The anatomy of a DQG certificate for HBeNH₂, (8e, 9o)

The model geometry is planar C2v, with these bond lengths in Å: Be–N 1.51; Be–H1 1.34; N–H2, N–H3 1.01. Angles: N–Be–H1 180°, H2–N–Be 125°. H is the Coulomb Hamiltonian of 8 electrons in the 9 natural orbitals of a ¹A₁ CASSCF/cc-pVDZ solution, with 3 inner orbitals (3 a₁) kept full. This finite model is defined by its integrals in double precision, and its lower bounds say nothing about the continuum.

Orbitals (C2v labels; main atomic weights; outer means beyond the valence shells):
1 (a₁): σ(N–H); N 2p 42%, H2/H3 1s 37%
2 (b₂): σ(N–H); N 2p 61%, H2/H3 1s 38%
3 (b₁): N 2pπ
4 (a₁): σ(Be–H1); H1 1s 69%, Be 2s 22%
5 (b₁): partly outer N p
6 (a₁): σ*(N–H); H2/H3 1s 57%, N 2p 18%
7 (b₂): σ*(N–H); H2/H3 1s 54%, N 2p 33%
8 (a₁): σ*(Be–H1); Be 2s 43%, H1 1s 29%
9 (b₂): partly outer

The determinant Φ with occupations |222200000⟩ lies at −70.8604 hartree. E is H's lowest singlet eigenvalue, in millihartree (mEh) from there, and −E will be called the correlation energy. Which spin and symmetry blocks of the D, Q and G conditions carry the lower bound, and which squares hold its slack?

Energy bounds are rounded outwards (lower ones down, upper ones up). The gaps and percentages that follow come from the printed numbers, except the channels' shares in Φ and Ψ, which are rounded to add up to 100%.

⟨H⟩ is linear in the one- and two-electron density matrices (the moments), so its minimum under conditions that every state obeys is a lower bound, here certified in interval arithmetic. The minimizing moments are called the optimum. With annihilators a, occupations n = a†a and their total N, ⟨B†B⟩ ≥ 0 for any linear combination B of monomials aa (D), a†a† (Q) or a†a (G). For aaa (T1) or a†aa (T2), the three-electron terms cancel in ⟨B†B + BB†⟩ ≥ 0. T2′ is ⟨B†B + CC†⟩ ≥ 0, where C is of type a†aa and B adds single annihilators to it. The moments are spin-invariant, and obey the sum rules ⟨X(N − 8)⟩ = ⟨XS_z⟩ = 0 for X = 1 or a†a. So the 8 electrons form 10 singlet and 18 triplet pairs, and the 10 holes 15 and 30. The singlet operators are P(p,q) = (a_p↑a_q↓ + a_q↑a_p↓)/√2, P(p,p) = a_p↑a_p↓ and C(p,q) = (a†_p↑a_q↑ + a†_p↓a_q↓)/√2, and the triplets are represented by R(p,q) = a_p↑a_q↑ and M(p,q) = a†_p↑a_q↓. Each condition thus splits into a singlet and a triplet channel, which are matrices with a row for each operator.

Full CI (1,408 ¹A₁ functions) gives a state Ψ with the leading weights |222200000⟩ 0.955, |222000020⟩ 0.0088, |112201100⟩ 0.0063, |220220000⟩ 0.0059, |211210100⟩ 0.0050, |121211000⟩ 0.0047 and occupations 1.980, 1.979, 1.977, 1.972, 0.023, 0.022, 0.020, 0.018, 0.009. Ψ proves E ≤ −93.7080 and is numerically exact, so a lower bound's gap to that is its own slack. DQG gives E ≥ −97.62 in 0.3 s, a gap of 3.912 mEh, or 4.2% of the correlation energy.

The multipliers found write H − L = Σ w B†B, with L the bound and w ≥ 0 in mEh, up to the sum rules and the spin average. So in Φ the squares add up to −L = 97.62 mEh. These are the largest, with the leading terms of each normalized B (all such details are uncertified).
block | terms of B that annihilate Φ | its other terms | w | ⟨B†B⟩ in Φ | product
G singlet A₁ | 0.40 C(3,5) + 0.38 C(9,9) + 0.38 C(1,6) + … | 0.39 C(4,4) − 0.17 C(1,1) − 0.13 C(2,2) − 0.10 C(3,3) + 0.08 C(5,3) + … | 1971 | 0.017 | 33.5
G singlet A₁ | 0.54 C(1,6) − 0.53 C(2,7) − 0.30 C(9,9) + … | −0.31 C(4,4) + 0.17 C(1,1) + 0.16 C(2,2) + 0.08 C(5,3) − 0.08 C(7,2) + … | 1065 | 0.019 | 20.2
G triplet A₁ | 0.59 M(1,6) − 0.55 M(2,7) + 0.52 M(3,5) + … | −0.07 M(6,1) − 0.06 M(5,3) + 0.06 M(7,2) + 0.03 M(8,4) | 762 | 0.013 | 9.91
D singlet A₁ | 0.78 P(9,9) + 0.55 P(8,8) + 0.26 P(4,8) + … | 0.11 P(4,4) + … | 466 | 0.012 | 5.59
That is 71% of the sum.

In Ψ they add up to the gap, and the bound would be exact if every B annihilated Ψ. These are the largest there.
block | terms of B that annihilate Φ | its other terms | w | ⟨B†B⟩ in Ψ | product
G singlet B₂ | 0.52 C(2,6) − 0.47 C(6,7) + 0.47 C(1,2) + … | 0.03 C(6,2) − 0.02 C(7,1) + … | 998 | 0.00035 | 0.349
G triplet B₂ | 0.46 M(2,1) + 0.45 M(1,2) − 0.44 M(6,7) + … | −0.03 M(6,2) + 0.02 M(7,1) + … | 456 | 0.00071 | 0.324
G singlet A₁ | 0.40 C(3,5) + 0.38 C(9,9) + 0.38 C(1,6) + … | 0.39 C(4,4) − 0.17 C(1,1) − 0.13 C(2,2) − 0.10 C(3,3) + 0.08 C(5,3) + … | 1971 | 0.00015 | 0.296
G singlet B₂ | 0.52 C(1,7) − 0.50 C(2,6) + 0.49 C(1,2) + … | −0.03 C(6,2) + 0.02 C(7,1) + … | 635 | 0.00041 | 0.260
That is 31% of the sum.

Each channel's share of those two sums, over all its squares before rounding, and the bound without it:
channel | rows | in Φ | in Ψ | E ≥ without it | factor on the gap
D singlet | 45 | 10% | 4% | −101.41 | ×1.97
D triplet | 36 | < 1% | 6% | −97.94 | ×1.08
Q singlet | 45 | 9% | 5% | −100.60 | ×1.76
Q triplet | 36 | < 1% | < 1% | −97.62 | ×1.00
G singlet | 81 | 62% | 68% | −465 | ×94.9
G triplet | 81 | 19% | 17% | −109.60 | ×4.06

Without the G singlet, the optimum violates G, for example on orbitals 1, 2 [σ(N–H)], 4 [σ(Be–H1)], 6 [σ*(N–H)], 8 [σ*(Be–H1)] and 9 [partly outer]. Take B₁ = a†₆↑a₄↑, B₂ = a†₂↑a₉↑ and B₃ = a†₁↑a₈↑.
rounded mean of | Ψ | optimum
B₁†B₁ = n₄↑(1−n₆↑) = n₄↑ − n₄↑n₆↑ | 0.975 | 0.746
B₂†B₂ = (1−n₂↑)n₉↑ = n₉↑ − n₂↑n₉↑ | 0.000 | 0.057
B₃†B₃ = (1−n₁↑)n₈↑ = n₈↑ − n₁↑n₈↑ | 0.000 | 0.051
B₁†B₂ = a†₄↑a₆↑a†₂↑a₉↑ = −a†₂↑a†₄↑a₉↑a₆↑ | −0.001 | −0.179
B₁†B₃ = a†₄↑a₆↑a†₁↑a₈↑ = −a†₁↑a†₄↑a₈↑a₆↑ | 0.001 | 0.210
B₂†B₃ = a†₉↑a₂↑a†₁↑a₈↑ = −a†₁↑a†₉↑a₈↑a₂↑ | 0.000 | 0.050
For B = B₁ + 2B₂ − 2B₃, the last column gives ⟨B†B⟩ = 0.746 + 4×0.057 + 4×0.051 − 4×0.179 − 4×0.210 − 8×0.050 = −0.778, against 0.967 in Ψ.

Without the G triplet, the optimum violates G, for example on orbital 4 [σ(Be–H1)]. For B = a†₄↑a₄↓, B†B = (1−n₄↑)n₄↓ = n₄↓ − n₄↑n₄↓ has the rounded mean 0.000 in Ψ, but −0.010 in that optimum.

Without the D singlet, the optimum violates D, for example on orbitals 4 [σ(Be–H1)], 8 [σ*(Be–H1)] and 9 [partly outer]. Take B₁ = a₄↓a₄↑, B₂ = a₈↓a₈↑ and B₃ = a₉↓a₉↑.
rounded mean of | Ψ | optimum
B₁†B₁ = n₄↑n₄↓ | 0.986 | 0.984
B₂†B₂ = n₈↑n₈↓ | 0.009 | 0.009
B₃†B₃ = n₉↑n₉↓ | 0.005 | 0.005
B₁†B₂ = a†₄↑a†₄↓a₈↓a₈↑ | −0.094 | −0.100
B₁†B₃ = a†₄↑a†₄↓a₉↓a₉↑ | −0.067 | −0.072
B₂†B₃ = a†₈↑a†₈↓a₉↓a₉↑ | 0.006 | −0.007
For B = B₁ + 4B₂ + 4B₃, the last column gives ⟨B†B⟩ = 0.984 + 16×0.009 + 16×0.005 − 8×0.100 − 8×0.072 − 32×0.007 = −0.392, against 0.114 in Ψ.

Without the Q singlet, the optimum violates Q, for example on orbitals 1 [σ(N–H)], 3 [N 2pπ] and 5 [partly outer N p]. Take B₁ = a†₅↑a†₅↓, B₂ = a†₃↑a†₃↓ and B₃ = a†₁↑a†₁↓.
rounded mean of | Ψ | optimum
B₁†B₁ = (1−n₅↑)(1−n₅↓) = 1 − n₅↑ − n₅↓ + n₅↑n₅↓ | 0.984 | 0.984
B₂†B₂ = (1−n₃↑)(1−n₃↓) = 1 − n₃↑ − n₃↓ + n₃↑n₃↓ | 0.006 | 0.006
B₃†B₃ = (1−n₁↑)(1−n₁↓) = 1 − n₁↑ − n₁↓ + n₁↑n₁↓ | 0.004 | 0.002
B₁†B₂ = a₅↓a₅↑a†₃↑a†₃↓ = a†₃↑a†₃↓a₅↓a₅↑ | −0.078 | −0.088
B₁†B₃ = a₅↓a₅↑a†₁↑a†₁↓ = a†₁↑a†₁↓a₅↓a₅↑ | −0.008 | −0.032
B₂†B₃ = a₃↓a₃↑a†₁↑a†₁↓ = a†₁↑a†₁↓a₃↓a₃↑ | 0.002 | −0.003
For B = B₁ + 6B₂ + 5B₃, the last column gives ⟨B†B⟩ = 0.984 + 36×0.006 + 25×0.002 − 12×0.088 − 10×0.032 − 60×0.003 = −0.306, against 0.404 in Ψ.

Without the D triplet, the optimum violates D, for example on orbitals 3 [N 2pπ], 4 [σ(Be–H1)], 5 [partly outer N p] and 8 [σ*(Be–H1)]. Take B₁ = a₈↑a₄↑ and B₂ = a₅↑a₃↑.
rounded mean of | Ψ | optimum
B₁†B₁ = n₄↑n₈↑ | 0.0001 | 0.0001
B₂†B₂ = n₃↑n₅↑ | 0.0005 | −0.0002
B₁†B₂ = a†₄↑a†₈↑a₅↑a₃↑ | 0.0000 | 0.0012
The last column's −0.0002 for B₂ is already impossible, and the cross term makes it worse. For B = B₁ − B₂, ⟨B†B⟩ = 0.0001 − 0.0002 − 2×0.0012 = −0.0025, against 0.0006 in Ψ.

Dropping a single symmetry block of G gives these lower bounds, and factors on the gap.
symmetry | rows | singlet | triplet
A₁ | 29 | −453 (×91.8) | −109.19 (×3.96)
A₂ | 12 | −99.77 (×1.55) | −97.62 (×1.00)
B₁ | 16 | −101.84 (×2.08) | −97.62 (×1.00)
B₂ | 24 | −109.70 (×4.09) | −98.00 (×1.10)

Adding three-index channels to DQG, one at a time:
added | rows | E ≥ | gap closed | seconds
T1 doublet | 240 | −95.149 | 63% | 0.6
T1 quartet | 84 | −97.29 | 8.4% | 0.3
T2′ doublet | 738 | −93.9026 | 95% | 3.7
T2′ quartet | 324 | −95.329 | 59% | 0.7
all four | 1386 | −93.9026 | 95% | 4.8